Which orbitals need the T2′ condition

Example 1: nitrogen trifluoride, in the valence orbitals of 6-31G

Nitrogen trifluoride (F₃N, SMILES FN(F)F, with its heavy atoms numbered from the left). Its nuclei are fixed at these points, in Å:
F1 −0.615 0.119 −1.065
N 0 −0.459 0
F3 −0.615 0.119 1.065
F4 1.23 0.119 0
We keep 26 electrons in 16 localized RHF/6-31G valence orbitals, freeze 8 core electrons and leave out everything beyond the span of the intrinsic atomic orbitals (built on a minimal ANO-RCC basis). Filled in Hartree–Fock: 1 = s(F1), 2 = p(F1), 3 = p′(F1), 4 = σ(F1–N), 5 = sp(N), 6 = σ(N–F3), 7 = σ(N–F4), 8 = s(F3), 9 = p(F3), 10 = p′(F3), 11 = s(F4), 12 = pz(F4), 13 = p(F4). Empty: 14 = σ*(F1–N), 15 = σ*(N–F3), 16 = σ*(N–F4).

H is the Hamiltonian in these orbitals, defined by its integrals rounded to doubles, and E₀ is its lowest singlet energy, in this finite basis and not the continuum. Energies are in millihartree, measured from the Hartree–Fock energy, rounded to −352.41675 hartree. Hartree–Fock means the solution that our iterations reach, which need not be the lowest. Bounds are proved, rounding errors included, and other numbers are only computed. The bounds are rounded outwards, and the windows between them come from the printed numbers, as do percentages. A solve can stop short of its optimum, usually by under 0.1 millihartree, so two solves of the same program can differ slightly.

A lower bound L comes from a semidefinite program that writes H − L as a sum of squares, plus terms that vanish at this electron number and spin. The P, Q and G conditions supply the squares O†O in which O is a sum of terms a_p a_q (P), of terms a†_p a†_q (Q), or of terms a†_p a_q and a constant (G). The T2′ condition supplies (C + u)†(C + u) + (C + v)(C + v)†, whose three-body parts cancel. Here C is a sum of cubic terms a†_p a_q a_r, and u and v are sums of single annihilators. We use the doublet part of T2′, in which C has spin ½ and is a sum of terms E_pq a_r, where E_pq = a†_p↑ a_q↑ + a†_p↓ a_q↓. The dual program minimizes the energy over one- and two-electron density matrices that give the vanishing terms a zero mean and no allowed square a negative one. No real state need have these relaxed density matrices. A square's mean is a quadratic form in its coefficients, so each condition says that this form's matrix has no negative eigenvalue. To write it, we normal-order the terms with respect to Hartree–Fock, and count distinct products of spin-orbital operators as orthonormal.

An upper bound comes from a trial state, for which we try two or more choices of orbitals and starting point, suggested by a rough solve with T2′, and keep the most promising. Apart from the bound, we compute the state's second-order perturbation correction, from a random sample of its terms if there are too many to sum.

A selected-CI trial state of about 230,000 determinants in natural orbitals gives E₀ ≤ −145.10, and second-order perturbation theory would lower its energy by less than 0.01. P, Q and G give E₀ ≥ −158.78, so the window between the bounds is 13.68 wide.

The whole T2′ matrix has rows for 16³ = 4096 index triples pqr. It gives E₀ ≥ −145.74, a window of 0.64. To see which orbitals it needs, we now allow only the triples with all three indices in a set A, and let u and v range over all orbitals. Each round tries adding each group of orbitals to A, and also loosening the rule so that a triple needs one index fewer in A, and keeps the change that gains most per new triple. Where two tries are the same up to symmetry, we may solve just one. We stop once we have 94% of the whole matrix's gain or 70% of its triples, or when only one group is left. A group's change in occupation is the sum of |occupation − Hartree–Fock occupation| over its orbitals.
group | orbitals | change in occupation in the trial state | in the relaxed density matrices of P, Q and G
s(F1) | 1 | 0.004 | 0.005
p(F1) | 2 | 0.005 | 0.007
p′(F1) | 3 | 0.004 | 0.005
σ(F1–N) | 4, 14 | 0.103 | 0.117
sp(N) | 5 | 0.020 | 0.030
σ(N–F3) | 6, 15 | 0.103 | 0.117
σ(N–F4) | 7, 16 | 0.103 | 0.117
s(F3) | 8 | 0.004 | 0.005
p(F3) | 9 | 0.005 | 0.007
p′(F3) | 10 | 0.004 | 0.005
s(F4) | 11 | 0.004 | 0.005
pz(F4) | 12 | 0.005 | 0.007
p(F4) | 13 | 0.004 | 0.005

Before trying a change, we find the lowest and the fifth-lowest eigenvalue of the enlarged T2′ matrix at the present relaxed density matrices, in thousandths. A negative eigenvalue is a violation, and any above −0.05 is shown as 0. We also find the excess pair energy: how much lower the relaxed density matrices put the mean of H's double excitations ij → ab, from occupied to empty orbitals, than the trial state does. It counts the excitations whose four indices would contain an allowed triple for the first time. We leave it out where it is negligible for every change, and altogether if the relaxed one-electron density matrix, with either none or all of the triples, is far from the trial state's.

We start with σ(F1–N) and σ(N–F4), where the trial state changes the occupations most. That allows 4³ = 64 triples and gives E₀ ≥ −158.77, a window of 13.67.

Round 1, with A = {4, 7, 14, 16}.
change | new triples | lowest eigenvalue | fifth | excess pair energy
s(F1) | 61 | −0.4 | 0 | 0.2
p(F1) | 61 | −0.3 | 0 | 0.3
p′(F1) | 61 | −0.3 | 0 | 0.2
sp(N) | 61 | −1.0 | −0.1 | 3.3
σ(N–F3) | 152 | −2.9 | −2.1 | 5.5
s(F3) | 61 | −0.3 | 0 | 0.2
p(F3) | 61 | −0.3 | 0 | 0.1
p′(F3) | 61 | −0.3 | 0 | 0.1
s(F4) | 61 | −0.4 | 0 | 0.2
pz(F4) | 61 | −0.3 | 0 | 0.3
p(F4) | 61 | −0.3 | 0 | 0.2
looser rule | 576 | −4.5 | −2.8 | 6.0
Gains (here and below, from the unrounded bounds), largest first: looser rule 1.7, σ(N–F3) 0.69, sp(N) 0.10, s(F1) 0.02, s(F4) 0.02, p(F4) 0.02, p(F1) 0.01, p′(F1) 0.01, s(F3) 0.01, p(F3) 0.01, p′(F3) 0.01, pz(F4) 0.01.
We add σ(N–F3), which allows 6³ = 216 triples and gives E₀ ≥ −158.08, a window of 12.98.

Round 2, with A = {4, 6, 7, 14–16}.
change | new triples | lowest eigenvalue | fifth | excess pair energy
s(F1) | 127 | −0.7 | −0.2 | 0.2
p(F1) | 127 | −0.5 | −0.2 | 0.3
p′(F1) | 127 | −0.4 | −0.1 | 0.2
sp(N) | 127 | −5.6 | −3.7 | 2.5
s(F3) | 127 | −0.7 | −0.2 | 0.2
p(F3) | 127 | −0.6 | −0.2 | 0.3
p′(F3) | 127 | −0.4 | −0.1 | 0.2
s(F4) | 127 | −0.7 | −0.2 | 0.2
pz(F4) | 127 | −0.5 | −0.2 | 0.3
p(F4) | 127 | −0.4 | −0.1 | 0.2
looser rule | 1080 | −7.2 | −5.6 | 4.0
Gains, largest first: looser rule 9.4, sp(N) 3.8, s(F1) 0.25, s(F3) 0.25, s(F4) 0.25, p(F1) 0.23, p(F3) 0.23, pz(F4) 0.23, p′(F1) 0.17, p′(F3) 0.17, p(F4) 0.17.
We add sp(N), which allows 7³ = 343 triples and gives E₀ ≥ −154.32, a window of 9.22.

Round 3, with A = {4–7, 14–16}.
change | new triples | lowest eigenvalue | fifth | excess pair energy
s(F1) | 169 | −0.8 | −0.3 | 0.2
p(F1) | 169 | −0.5 | −0.3 | 0.3
p′(F1) | 169 | −0.5 | −0.2 | 0.2
s(F3) | 169 | −0.8 | −0.3 | 0.2
p(F3) | 169 | −0.5 | −0.3 | 0.3
p′(F3) | 169 | −0.5 | −0.2 | 0.2
s(F4) | 169 | −0.8 | −0.3 | 0.2
pz(F4) | 169 | −0.5 | −0.3 | 0.3
p(F4) | 169 | −0.5 | −0.2 | 0.2
looser rule | 1323 | −4.8 | −4.1 | 1.7
Gains, largest first: looser rule 6.8, s(F4) 0.58, s(F1) 0.57, s(F3) 0.57, p(F1) 0.41, p(F3) 0.41, pz(F4) 0.40, p′(F1) 0.37, p′(F3) 0.37, p(F4) 0.37.
We loosen the rule to at least two indices in A, which allows 7³ + 3·7²·9 = 1666 triples and gives E₀ ≥ −147.50, a window of 2.40.

Round 4, with A = {4–7, 14–16}.
change | new triples | lowest eigenvalue | fifth
s(F1) | 382 | −0.1 | −0.1
p(F1) | 382 | −0.4 | −0.1
p′(F1) | 382 | −0.3 | −0.1
s(F3) | 382 | −0.1 | −0.1
p(F3) | 382 | −0.4 | −0.1
p′(F3) | 382 | −0.3 | −0.1
s(F4) | 382 | −0.1 | −0.1
pz(F4) | 382 | −0.4 | −0.1
p(F4) | 382 | −0.3 | −0.1
looser rule | 1701 | −1.1 | −0.4
Gains, largest first: looser rule 1.6, p(F1) 0.33, p(F3) 0.33, pz(F4) 0.33, p′(F1) 0.26, p′(F3) 0.26, p(F4) 0.26, s(F4) 0.13, s(F1) 0.10, s(F3) 0.10.
We loosen the rule to at least one index in A, which allows 16³ − 9³ = 3367 triples and gives E₀ ≥ −145.92, a window of 0.82.

So 82% of the triples gain 12.86 of the possible 13.04, or 99%.

Example 2: nitrogen trifluoride with its F1–N, N–F3 and N–F4 bonds stretched to 2.35 Å, in the valence orbitals of 6-31G

The definitions and methods carry over from above, with every symbol now referring to this example.

Nitrogen trifluoride (F₃N, SMILES FN(F)F, with its heavy atoms numbered from the left), with its F1–N, N–F3 and N–F4 bonds stretched from 1.36 to 2.35 Å. Its nuclei are fixed at these points, in Å:
F1 −1.064 0.206 −1.842
N 0 −0.793 0
F3 −1.064 0.206 1.842
F4 2.127 0.206 0
We keep 26 electrons in 16 localized RHF/6-31G valence orbitals, freeze 8 core electrons and leave out everything beyond the span of the intrinsic atomic orbitals (built on a minimal ANO-RCC basis). Filled in Hartree–Fock: 1 = s(F1), 2 = p(F1), 3 = p′(F1), 4 = σ(F1–N–F3), 5 = s(N), 6 = p(N), 7 = σ(F3–N–F4), 8 = s(F3), 9 = p(F3), 10 = p′(F3), 11 = s(F4), 12 = p(F4), 13 = p′(F4). Empty: 14 = σ*(F1–N–F3), 15 = p(F1) − sp(N) − p(F3) − p(F4), 16 = σ*(N–F4).

Energies are in millihartree, measured from the Hartree–Fock energy, rounded to −351.88148 hartree.

A selected-CI trial state of about 67,000 determinants in atom-centred orbitals gives E₀ ≤ −555.3, and second-order perturbation theory would lower its energy by less than 0.01. P, Q and G give E₀ ≥ −572.9, so the window between the bounds is 17.6 wide.

The whole T2′ matrix has rows for 16³ = 4096 index triples pqr. It gives E₀ ≥ −557.3, a window of 2.0. To see which orbitals it needs, we now allow only the triples with at least two indices in a set A, and let u and v range over all orbitals. Each round tries adding each group of orbitals to A, and keeps the change that gains most.
group | orbitals | change in occupation in the trial state | in the relaxed density matrices of P, Q and G
filled(F1) | 1–3 | 0.005 | 0.022
σ(F1–N–F3) | 4, 14 | 1.334 | 1.216
filled(N) | 5, 6 | 0.802 | 0.778
σ(F3–N–F4) | 7 | 0.664 | 0.595
filled(F3) | 8–10 | 0.005 | 0.022
filled(F4) | 11–13 | 0.005 | 0.022
mixed(15) | 15 | 0.805 | 0.792
σ(N–F4) | 16 | 0.669 | 0.621

We start with σ(F1–N–F3), where the trial state changes the occupations most. That allows 2³ + 3·2²·14 = 176 triples and gives E₀ ≥ −571.6, a window of 16.3.

Round 1, with A = {4, 14}.
change | new triples | lowest eigenvalue | fifth | excess pair energy
filled(F1) | 774 | −5.2 | −2.3 | 0.5
filled(N) | 464 | −52.4 | −19.6 | 3.8
σ(F3–N–F4) | 202 | −56.7 | −23.3 | 9.7
filled(F3) | 774 | −4.5 | −1.7 | 0.6
filled(F4) | 774 | −2.8 | −1.2 | 0.5
mixed(15) | 202 | −44.1 | −19.8 | 6.0
σ(N–F4) | 202 | −81.3 | −23.1 | 6.2
Gains (here and below, from the unrounded bounds), largest first: filled(N) 2.7, σ(N–F4) 2.0, σ(F3–N–F4) 1.8, mixed(15) 1.0, filled(F1) 0.20, filled(F3) 0.16, filled(F4) 0.11.
We add filled(N), which allows 4³ + 3·4²·12 = 640 triples and gives E₀ ≥ −568.9, a window of 13.6.

Round 2, with A = {4–6, 14}.
change | new triples | lowest eigenvalue | fifth | excess pair energy
filled(F1) | 1026 | −7.1 | −3.0 | 0.5
σ(F3–N–F4) | 310 | −58.6 | −32.2 | 16.5
filled(F3) | 1026 | −6.5 | −2.4 | 0.6
filled(F4) | 1026 | −4.7 | −1.7 | 0.6
mixed(15) | 310 | −52.6 | −24.4 | 13.7
σ(N–F4) | 310 | −73.7 | −25.0 | 11.1
Gains, largest first: σ(N–F4) 5.7, σ(F3–N–F4) 4.2, mixed(15) 3.0, filled(F1) 0.77, filled(F3) 0.52, filled(F4) 0.52.
We add σ(N–F4), which allows 5³ + 3·5²·11 = 950 triples and gives E₀ ≥ −563.2, a window of 7.9.

Round 3, with A = {4–6, 14, 16}.
change | new triples | lowest eigenvalue | fifth | excess pair energy
filled(F1) | 1098 | −6.4 | −3.3 | 0.2
σ(F3–N–F4) | 346 | −31.0 | −12.7 | 2.5
filled(F3) | 1098 | −8.6 | −3.6 | 0.4
filled(F4) | 1098 | −11.5 | −3.2 | 0.6
mixed(15) | 346 | −36.4 | −13.3 | 3.0
Gains, largest first: mixed(15) 2.7, σ(F3–N–F4) 2.2, filled(F1) 1.3, filled(F3) 1.0, filled(F4) 0.82.
We add mixed(15), which allows 6³ + 3·6²·10 = 1296 triples and gives E₀ ≥ −560.4, a window of 5.1.

Round 4, with A = {4–6, 14–16}.
change | new triples | lowest eigenvalue | fifth
filled(F1) | 1134 | −4.0 | −1.7
σ(F3–N–F4) | 370 | −7.8 | −2.7
filled(F3) | 1134 | −4.8 | −2.0
filled(F4) | 1134 | −6.2 | −2.3
Gains, largest first: σ(F3–N–F4) 1.4, filled(F1) 1.1, filled(F3) 1.0, filled(F4) 0.95.
We add σ(F3–N–F4), which allows 7³ + 3·7²·9 = 1666 triples and gives E₀ ≥ −559.1, a window of 3.8.

Round 5, with A = {4–7, 14–16}.
change | new triples | lowest eigenvalue | fifth
filled(F1) | 1134 | −3.0 | −1.1
filled(F3) | 1134 | −3.0 | −1.1
filled(F4) | 1134 | −3.0 | −1.1
Gains, largest first: filled(F3) 0.88, filled(F4) 0.87, filled(F1) 0.86.
We add filled(F3), which allows 10³ + 3·10²·6 = 2800 triples and gives E₀ ≥ −558.2, a window of 2.9.

Round 6, with A = {4–10, 14–16}.
change | new triples | lowest eigenvalue | fifth
filled(F1) | 918 | −1.9 | −0.6
filled(F4) | 918 | −1.9 | −0.6
Gains, largest first: filled(F1) 0.83, filled(F4) 0.82.
We add filled(F1), which allows 13³ + 3·13²·3 = 3718 triples and gives E₀ ≥ −557.4, a window of 2.1.

So 91% of the triples gain 15.5 of the possible 15.6, or 99%.

Example 3: dinitrogen trioxide with its N3–O4 and N3–O5 bonds stretched to 1.65 Å, in the valence orbitals of 6-31G

The definitions and methods carry over from above, with every symbol now referring to this example.

Dinitrogen trioxide (N₂O₃, SMILES O=N[N+](=O)[O-], with its heavy atoms numbered from the left), with its N3–O4 and N3–O5 bonds stretched from 1.18 to 1.65 Å. Its nuclei are fixed at these points, in Å:
O1 −0.032 −1.788 0
N2 0.768 −0.947 0
N3 −0.006 0.515 0
O4 1.014 1.812 0
O5 −1.648 0.354 0
We keep 28 electrons in 20 localized RHF/6-31G valence orbitals, freeze 10 core electrons and leave out everything beyond the span of the intrinsic atomic orbitals (built on a minimal ANO-RCC basis). Filled in Hartree–Fock: 1 = sp(O1), 2 = p(O1), 3 = σ(O1–N2), 4 = πz(O1–N2), 5 = sp(N2), 6 = σ(N2–N3), 7 = s(N3), 8 = σ(O4–N3–O5), 9 = s(O4), 10 = p(O4), 11 = pz(O4), 12 = s(O5), 13 = p(O5), 14 = pz(O5). Empty: 15 = σ*(O1–N2), 16 = πz*(O1–N2), 17 = σ*(N2–N3), 18 = πz*(N3–O4), 19 = σ*(N3–O4), 20 = σ*(N3–O5).

Energies are in millihartree, measured from the Hartree–Fock energy, rounded to −332.81147 hartree.

A selected-CI trial state of about 1 million determinants in natural orbitals gives E₀ ≤ −450.9, and second-order perturbation theory would lower its energy by 3.2. P, Q and G give E₀ ≥ −578.5, so the window between the bounds is 127.6 wide.

The whole T2′ matrix has rows for 20³ = 8000 index triples pqr. It gives E₀ ≥ −473.7, a window of 22.8. To see which orbitals it needs, we now allow only the triples with at least two indices in a set A, and let u and v range over all orbitals. Each round tries adding each group of orbitals to A, and also loosening the rule so that a triple needs one index fewer in A, and keeps the change that gains most per new triple.
group | orbitals | change in occupation in the trial state | in the relaxed density matrices of P, Q and G
filled(O1) | 1, 2 | 0.066 | 0.153
σ(O1–N2) | 3, 15 | 0.051 | 0.066
πz(O1–N2) | 4, 16 | 0.218 | 0.431
sp(N2) | 5 | 0.030 | 0.078
σ(N2–N3) | 6, 17 | 0.244 | 0.334
s(N3) | 7 | 0.045 | 0.066
σ(O4–N3–O5) | 8 | 0.205 | 0.214
filled(O4) | 9–11 | 0.361 | 0.478
filled(O5) | 12–14 | 0.350 | 0.463
πz(N3–O4) | 18 | 0.587 | 0.644
σ(N3–O4) | 19 | 0.222 | 0.311
σ(N3–O5) | 20 | 0.220 | 0.308

We start with πz(N3–O4), where the trial state changes the occupations most. That allows 1³ + 3·1²·19 = 58 triples and gives E₀ ≥ −578.5, a window of 127.6.

Round 1, with A = {18}.
change | new triples | lowest eigenvalue | fifth | excess pair energy
filled(O1) | 428 | −0.3 | 0 | 4.0
σ(O1–N2) | 428 | −6.5 | −2.4 | 8.7
πz(O1–N2) | 428 | −17.7 | −7.7 | 6.1
sp(N2) | 166 | 0 | 0 | 5.3
σ(N2–N3) | 428 | −12.0 | −4.4 | 23.1
s(N3) | 166 | −8.1 | 0 | 1.9
σ(O4–N3–O5) | 166 | −2.6 | 0 | 11.8
filled(O4) | 774 | −16.5 | −1.7 | 6.2
filled(O5) | 774 | −16.5 | −2.1 | 6.8
σ(N3–O4) | 166 | −2.6 | 0 | 10.7
σ(N3–O5) | 166 | −2.2 | 0 | 11.4
looser rule | 1083 | −47.2 | −22.0 | 11.3
Gains (here and below, from the unrounded bounds), largest first: looser rule 6.1, πz(O1–N2) 2.1, σ(N2–N3) 0.82, σ(O1–N2) 0.74, filled(O4) 0.74, filled(O5) 0.69, s(N3) 0.45, filled(O1) 0.00, sp(N2) 0.00, σ(O4–N3–O5) 0.00, σ(N3–O4) 0.00, σ(N3–O5) 0.00.
We loosen the rule to at least one index in A, which allows 20³ − 19³ = 1141 triples and gives E₀ ≥ −572.5, a window of 121.6.

Round 2, with A = {18}.
change | new triples | lowest eigenvalue | fifth | excess pair energy
filled(O1) | 1946 | −25.9 | −13.2 | 10.3
σ(O1–N2) | 1946 | −15.8 | −10.7 | 13.2
πz(O1–N2) | 1946 | −51.7 | −25.7 | 4.3
sp(N2) | 1027 | −17.4 | −10.9 | 7.0
σ(N2–N3) | 1946 | −61.2 | −34.4 | 34.8
s(N3) | 1027 | −26.6 | −17.6 | 12.1
σ(O4–N3–O5) | 1027 | −43.9 | −21.3 | 18.4
filled(O4) | 2763 | −36.4 | −25.2 | 5.8
filled(O5) | 2763 | −33.4 | −23.8 | 6.0
σ(N3–O4) | 1027 | −44.7 | −27.2 | 18.2
σ(N3–O5) | 1027 | −45.5 | −26.6 | 19.2
Gains, largest first: σ(N2–N3) 34.7, πz(O1–N2) 19.7, σ(N3–O5) 18.1, σ(N3–O4) 17.9, filled(O4) 15.7, filled(O5) 15.3, σ(O1–N2) 15.2, σ(O4–N3–O5) 13.4, s(N3) 13.1, filled(O1) 8.9, sp(N2) 7.9.
We add σ(N2–N3), which allows 20³ − 17³ = 3087 triples and gives E₀ ≥ −537.8, a window of 86.9.

Round 3, with A = {6, 17, 18}.
change | new triples | lowest eigenvalue | fifth | excess pair energy
filled(O1) | 1538 | −11.4 | −6.9 | 3.0
σ(O1–N2) | 1538 | −12.2 | −7.1 | 7.0
πz(O1–N2) | 1538 | −32.3 | −16.9 | 1.7
sp(N2) | 817 | −10.6 | −5.3 | 3.0
s(N3) | 817 | −17.7 | −12.5 | 5.4
σ(O4–N3–O5) | 817 | −34.0 | −15.0 | 11.5
filled(O4) | 2169 | −34.1 | −17.9 | 3.2
filled(O5) | 2169 | −31.5 | −16.5 | 2.7
σ(N3–O4) | 817 | −39.8 | −22.1 | 11.2
σ(N3–O5) | 817 | −39.8 | −21.7 | 10.3
Gains, largest first: σ(N3–O4) 19.3, σ(N3–O5) 18.5, σ(O4–N3–O5) 18.1, πz(O1–N2) 16.2, filled(O4) 15.5, filled(O5) 14.9, σ(O1–N2) 13.0, s(N3) 11.1, filled(O1) 9.5, sp(N2) 8.0.
We add σ(N3–O4), which allows 20³ − 16³ = 3904 triples and gives E₀ ≥ −518.5, a window of 67.6.

Round 4, with A = {6, 17–19}.
change | new triples | lowest eigenvalue | fifth | excess pair energy
filled(O1) | 1352 | −8.0 | −5.2 | 2.0
σ(O1–N2) | 1352 | −11.6 | −6.7 | 6.8
πz(O1–N2) | 1352 | −24.7 | −11.8 | 2.4
sp(N2) | 721 | −10.3 | −5.0 | 2.9
s(N3) | 721 | −12.5 | −5.7 | 2.1
σ(O4–N3–O5) | 721 | −22.2 | −8.7 | 4.5
filled(O4) | 1899 | −16.3 | −9.7 | 0.2
filled(O5) | 1899 | −31.5 | −14.0 | 1.7
σ(N3–O5) | 721 | −37.7 | −14.8 | 7.7
Gains, largest first: σ(N3–O5) 16.6, πz(O1–N2) 14.7, filled(O5) 12.4, σ(O1–N2) 12.3, σ(O4–N3–O5) 10.8, filled(O4) 9.0, filled(O1) 8.1, sp(N2) 7.3, s(N3) 7.1.
We add σ(N3–O5), which allows 20³ − 15³ = 4625 triples and gives E₀ ≥ −501.9, a window of 51.0.

Round 5, with A = {6, 17–20}.
change | new triples | lowest eigenvalue | fifth | excess pair energy
filled(O1) | 1178 | −7.5 | −4.5 | 1.8
σ(O1–N2) | 1178 | −11.0 | −6.1 | 6.6
πz(O1–N2) | 1178 | −21.4 | −8.9 | 3.1
sp(N2) | 631 | −9.2 | −4.0 | 2.5
s(N3) | 631 | −3.3 | −2.2 | 0.0
σ(O4–N3–O5) | 631 | −5.9 | −3.4 | 0.1
filled(O4) | 1647 | −10.6 | −5.4 | 0.1
filled(O5) | 1647 | −11.6 | −5.4 | 0.1
Gains, largest first: πz(O1–N2) 13.1, σ(O1–N2) 11.6, filled(O1) 7.2, sp(N2) 6.4, filled(O4) 5.7, filled(O5) 5.7, σ(O4–N3–O5) 3.6, s(N3) 3.3.
We add πz(O1–N2), which allows 20³ − 13³ = 5803 triples and gives E₀ ≥ −488.9, a window of 38.0.

So 73% of the triples gain 89.6 of the possible 104.8, or 85%.